The best order of 6 unequal line charges on a ring

6 classical particles move on a circle of radius 1: 2 of kind A (charge q = 1), 1 of kind B (charge q = 2), 1 of kind C (charge q = 3), 1 of kind D (charge q = 6) and 1 of kind E (charge q = 9). A pair at chord distance r adds −qq′ ln r. Find the order in the ground state, and enclose its energy E₀.

Bounds, including the cost of other orders, are rounded outwards (lower ones down, upper ones up), and the closest rival's energy down and its slack up. Percentages come from the printed bounds.

Clusters first. Each pair is best off diametrically opposite, which gives AA 1 × (−0.6931), AB 2 × (−1.3863), AC 2 × (−2.0794), AD 2 × (−4.1589), AE 2 × (−6.2383), BC 1 × (−4.1589), BD 1 × (−8.3178), BE 1 × (−12.4766), CD 1 × (−12.4766), CE 1 × (−18.715), DE 1 × (−37.4299). So E₀ ≥ −122.00. The sum of a triple's three such pair energies has the minimum (certified as below) AAB −2.8072 (×1), AAC −4.0381 (×1), AAD −7.9028 (×1), AAE −11.8778 (×1), ABC −6.3005 (×2), ABD −11.9936 (×2), ABE −17.8815 (×2), ACD −16.2537 (×2), ACE −24.0707 (×2), ADE −43.2197 (×2), BCD −20.5868 (×1), BCE −30.0156 (×1), BDE −49.7075 (×1), CDE −56.7046 (×1). Each pair lies in 4 triples, and dividing the total by 4 gives E₀ ≥ −105.77. The 15 clusters of 4, divided by 6, give −94.37. The 6 clusters of 5, divided by 4, give −85.55.

In a fixed cyclic order a pair's angle θ stays between 0 and 2π, and with r = 2 sin(θ/2) its energy has a second derivative of at least (1/4)qq′. Under shifts δ with Σqδ = 0, the pairs' Taylor terms ½ × (1/4)qq′(δ − δ′)² add up to (11/4)Σqδ², as Σq = 22. So trial angles with net torques G (per radian) bound their whole order by E ≥ E_trial − Σ (1/11)G²/q. Take ABDCAE at 0, 32, 98, 173, 212, 286 degrees. For each later particle, a row gives the distance, the pair energy and the torque on that particle, each calculated from the angles.
A₁ | 0.551, 1.191, 3.487 | 1.509, −2.4703, 2.608 | 1.996, −2.0738, 0.092 | 1.923, −0.6536, −0.143 | 1.204, −1.6681, −5.972
B₂ | 1.089, −1.0262, 9.239 | 1.885, −3.8045, 1.062 | 2, −1.3863, 0 | 1.597, −8.4293, −6.782
D₃ | 1.218, −3.5427, 11.729 | 1.677, −3.1033, 1.948 | 1.995, −37.2982, −1.888
C₄ | 0.668, 1.2121, 4.236 | 1.668, −13.8102, 8.935
A₅ | 1.204, −1.6681, 5.972
particle | G | slack
A₁ | −0.072 | 0.00047
B₂ | −0.032 | 4.7×10⁻⁵
D₃ | 0.058 | 5.1×10⁻⁵
C₄ | −0.288 | 0.0025
A₅ | 0.069 | 0.00043
E₆ | 0.265 | 0.00071
The rows' pair energies sum to −5.6748 − 14.6463 − 43.9442 − 12.5981 − 1.6681. The minimum for ABDCAE is therefore in [−78.5358, −78.5315].

trial for ABDCAE | lower | upper | gap/(Σ_pairs qq′)
equal spacing | −82.5 | −76.0 | 3.7%
equilibrium rounded to 5° | −78.69 | −78.42 | 0.15%
equilibrium rounded to 1° | −78.5358 | −78.5315 | 0.0024%
equilibrium rounded to 0.1° | −78.533424 | −78.533375 | 2.8×10⁻⁵%
Here Σ_pairs qq′ = 176. Measured from the final upper bound, the cluster bounds leave 25%, 15%, 9.0% and 4.0%.

The closest rival, ABEACD, taken at 0, 32, 116, 190, 229, 304, has the torques 0.07, −0.041, −0.212, −0.062, 0.31, −0.066, so it can't go below its energy less its slack, −78.5143 − 0.0044 = −78.5187. Certifying all 30 orders (up to rotation and reflection) at their equilibria, in interval arithmetic, took 0.05 s. The table has the lowest 14 and the highest two.
rank | order | spacings, each to the nearest degree | E, at least
1 | ABDCAE | 32, 66, 75, 40, 74, 74 | −78.533400
2 | ABEACD | 32, 84, 74, 40, 75, 56 | −78.5162
3 | ACADBE | 39, 38, 56, 68, 85, 74 | −78.5041
4 | AADCBE | 24, 57, 74, 47, 84, 74 | −78.5026
5 | ABDACE | 32, 66, 56, 39, 93, 74 | −78.4946
6 | ABECAD | 32, 84, 93, 39, 56, 56 | −78.4769
7 | AADBCE | 24, 57, 66, 47, 93, 74 | −78.4738
8 | ACBDAE | 39, 46, 66, 60, 76, 74 | −78.4676
9 | AACDBE | 23, 37, 74, 68, 85, 73 | −78.4558
10 | ACBEAD | 38, 47, 84, 76, 60, 56 | −78.4547
11 | ABCDAE | 31, 46, 74, 60, 76, 73 | −78.4416
12 | ABADCE | 31, 30, 55, 76, 94, 73 | −78.430
13 | AABDCE | 23, 30, 65, 76, 94, 72 | −78.403
14 | ABEADC | 30, 83, 76, 60, 74, 37 | −78.401
29 | AABCED | 22, 29, 45, 93, 117, 55 | −78.057
30 | AABDEC | 21, 29, 65, 117, 92, 36 | −78.026
The first equilibrium's energy is at most −78.533399. So −78.533400 ≤ E₀ ≤ −78.533399, and the ground state is ABDCAE. Any inequivalent order costs at least 0.017 more, about 0.0097% of Σ_pairs qq′.